Bose–Hubbard model on the star lattice at fixed chemical potential: moment bootstrap

Each site of the infinite star lattice (the 3.12.12 tiling, whose triangles are joined by link bonds) holds any number of bosons, n = b†b. A site has 2 triangle bonds and 1 link bond.
H = −Σ_triangle (b_i†b_j + h.c.) − ½ Σ_link (b_i†b_j + h.c.) + (3/2) Σ n_i(n_i − 1) − Σ n_i.
Bound e, the lowest energy per site over all particle numbers.

Bounds and proved ranges are rounded outwards (lower ends down, upper ends up). Gaps come from the rounded bounds.

For a first lower bound, dropping (b_i − b_j)†(b_i − b_j) ≥ 0 from every bond leaves (3/2)n(n − 1) − (7/2)n on each site. For n = 0, 1, 2, … this convex function starts 0, −7/2, −4, −3/2, 4, so e ≥ −4.

Trial states give the upper bounds −2.690 from a mean-field product with ⟨n⟩ = 1.44 and |⟨b⟩| = 1.13; −2.799 from a product of clusters of 3 sites.

The bootstrap works with the moments of a large periodic lattice's ground state, which stays a ground state when averaged over the space group, complex conjugation and the global phase. Let 1 be a neighbour of site 0 across a triangle bond and 2 be a neighbour across a link bond, and average over the choices. Then
e = −⟨n⟩ + (3/2)⟨b†²b²⟩ − 2⟨b₀†b₁⟩ − ½⟨b₀†b₂⟩.
Minimizing this under constraints that the ground state obeys gives a lower bound. For any operators O, the matrix ⟨O†O′⟩ is positive (positivity), and ⟨[H, O]⟩ = 0 (stationarity). As no O can lower the energy, the matrix G(O, O′) = ½⟨O†[H, O′] + O′†[H, O]⟩ is positive too (stability). For example,
G(b, b) = ⟨n⟩ − 3⟨b†²b²⟩ + 2⟨b₀†b₁⟩ + ½⟨b₀†b₂⟩
G(b†, b†) = −1 + 5⟨n⟩ + 3⟨b†²b²⟩ − 2⟨b₀†b₁⟩ − ½⟨b₀†b₂⟩
G(n, n) = 2⟨b₀†b₁⟩ + ½⟨b₀†b₂⟩
G(b², b²) = −⟨b†²b²⟩ − 6⟨b†³b³⟩ + 4⟨b₀†²b₀b₁⟩ + ⟨b₀†²b₀b₂⟩
G(b†b², b†b²) = −2⟨b†²b²⟩ − 8⟨b†³b³⟩ − 3⟨b†⁴b⁴⟩ + 4⟨b₀†²b₀b₁⟩ + ⟨b₀†²b₀b₂⟩ + 2⟨b₀†³b₀²b₁⟩ + ½⟨b₀†³b₀²b₂⟩
G(b†², b†²) = 2 + 40⟨n⟩ + 37⟨b†²b²⟩ + 6⟨b†³b³⟩ − 8⟨b₀†b₁⟩ − 2⟨b₀†b₂⟩ − 4⟨b₀†²b₀b₁⟩ − ⟨b₀†²b₀b₂⟩
G(b, b†b²) = −2⟨b†²b²⟩ − 3⟨b†³b³⟩ + 2⟨b₀†²b₀b₁⟩ + ½⟨b₀†²b₀b₂⟩

The first rung is positivity for the operators 1, b₀², b₀³, and b, b† and n on site 0 and its 3 neighbours. Later rungs add stationarity and stability, which grow with the moments in use, and these groups of operators with their adjoints (not counting any that the first rung has):
hops (6 operators): b_i†b_j, n_j on bonds at site 0
far (36 operators): b within four steps
two-step (14 operators): b_i†b_k for two-step paths that contain site 0, other than the hops
cubics (32 operators): b_i, n_i b_i, n_i b_j, b_i†b_j² on the hops' bonds
pairs (13 operators): b_i², b_i b_j there
quartics (19 operators): b_i†²b_i², b_i†²b_i b_j, n_i n_j there
integers: ⟨O†(n₀ − m)(n₀ − m − 1)O′⟩ is positive, for m = 0…3 and O of degree 2 or less
Each dual certificate is checked in interval arithmetic. Its residual is controlled by a priori bounds ⟨b†ᵏbᵏ⟩ ≤ 2.2, 2.6, 2.9, 4.0, … for k = 1, 2, …, which follow from G(bᵏ, bᵏ) ≥ 0.

Each row keeps the earlier constraints. Where there was a choice, the first column shows the gap that each candidate would leave, and the best was taken. Gaps to −2.799 are relative to the size of the best trial state's hopping energy, which is 3.27.
gap if added | added | moments | largest matrix | e ≥ | gap | seconds (other candidates excluded)
– | first rung | 9 | 5 | −4.167 | 42% | 0.02
– | stationarity and stability | 16 | 5 | −4.167 | 42% | 0.02
hops 8.3%, far 42%, two-step 13%, cubics 9.4%, pairs 42%, quartics 33%, integers 37% | hops | 60 | 11 | −3.069 | 8.3% | 0.04
far 8.3%, two-step 6.5%, cubics 5.6%, pairs 6.4%, quartics 5.0%, integers 8.3% | quartics | 141 | 30 | −2.963 | 5.0% | 0.07
far 5.0%, two-step 3.6%, cubics 4.5%, pairs 5.0%, integers 4.9% | two-step | 187 | 44 | −2.917 | 3.6% | 0.1
far 3.5%, cubics 3.2%, pairs 3.5%, integers 3.6% | cubics | 323 | 44 | −2.905 | 3.2% | 0.3
far 2.4%, pairs 3.2%, integers 3.2% | far | 771 | 44 | −2.877 | 2.4% | 1
pairs 2.4%, integers 2.4% | integers | 777 | 44 | −2.877 | 2.4% | 2
– | pairs | 777 | 44 | −2.877 | 2.4% | 1
The last rung has 129 stationarity equations. Its gap is 4.6% without stability, 3.5% without quartics, 3.5% without cubics, 3.2% without far, 3.0% without two-step, 2.9% without hops, 2.5% without stationarity and still 2.4% without integers or without pairs.

Some optimal moments of the first and last rungs follow. They are uncertified, and quantities at an optimum use their unrounded values. Extremizing a moment on the last rung, with the energy held below the best trial state's, proves a range for it. A dash marks a first-rung moment that isn't in e.
moment | first rung | last rung | proved range
⟨n⟩ | 1.67 | 1.46 | 1.34 to 1.58
⟨b†²b²⟩ | 1.11 | 1.27 | 1.01 to 1.51
⟨b₀†b₁⟩ | 1.67 | 1.34 | 1.22 to 1.45
⟨b₀†b₂⟩ | 1.67 | 1.24 | 0.96 to 1.36
⟨n₀n₁⟩ | – | 1.96 | 1.63 to 2.27
⟨b†³b³⟩ | – | 0.57 | 0.36 to 0.74
At the last optimum, G(b, b†b²)² ≤ G(b, b) G(b†b², b†b²) reads 0.575² ≤ 0.978 × 1.99. The density is strictly between 1 and 2, which excludes a Mott insulator of integer filling. Maximizing e under the same constraints, with no trial state, gives e ≤ −1.563. In all, −2.877 ≤ e ≤ −2.799. Fitted to the last rung's moments, the operator A ≈ b₀ + 0.5n₀b₀ − 0.55 Σ_triangle b_j − 0.21 Σ_link b_j + 0.043n₀ Σ_triangle b_j + 0.0064n₀ Σ_link b_j − 0.15 Σ_triangle n_j b_j − 0.032 Σ_link n_j b_j has ⟨A†A⟩ = 0.0015 before rounding, against 1.5 for its first term alone, so its square is a nearly tight constraint.

With stationarity, stability, hops, quartics and two-step added, at other chemical potentials:
coefficient of Σ n | e ≥ | trial state's e | ⟨n⟩
1/2 | −1.107 | −1.015 | 0.67 to 1.09
−1/4 | −1.92 | −1.80 | 0.93 to 1.36
−7/4 | −4.13 | −3.98 | 1.47 to 1.89
−5/2 | −5.52 | −5.37 | 1.73 to 2.15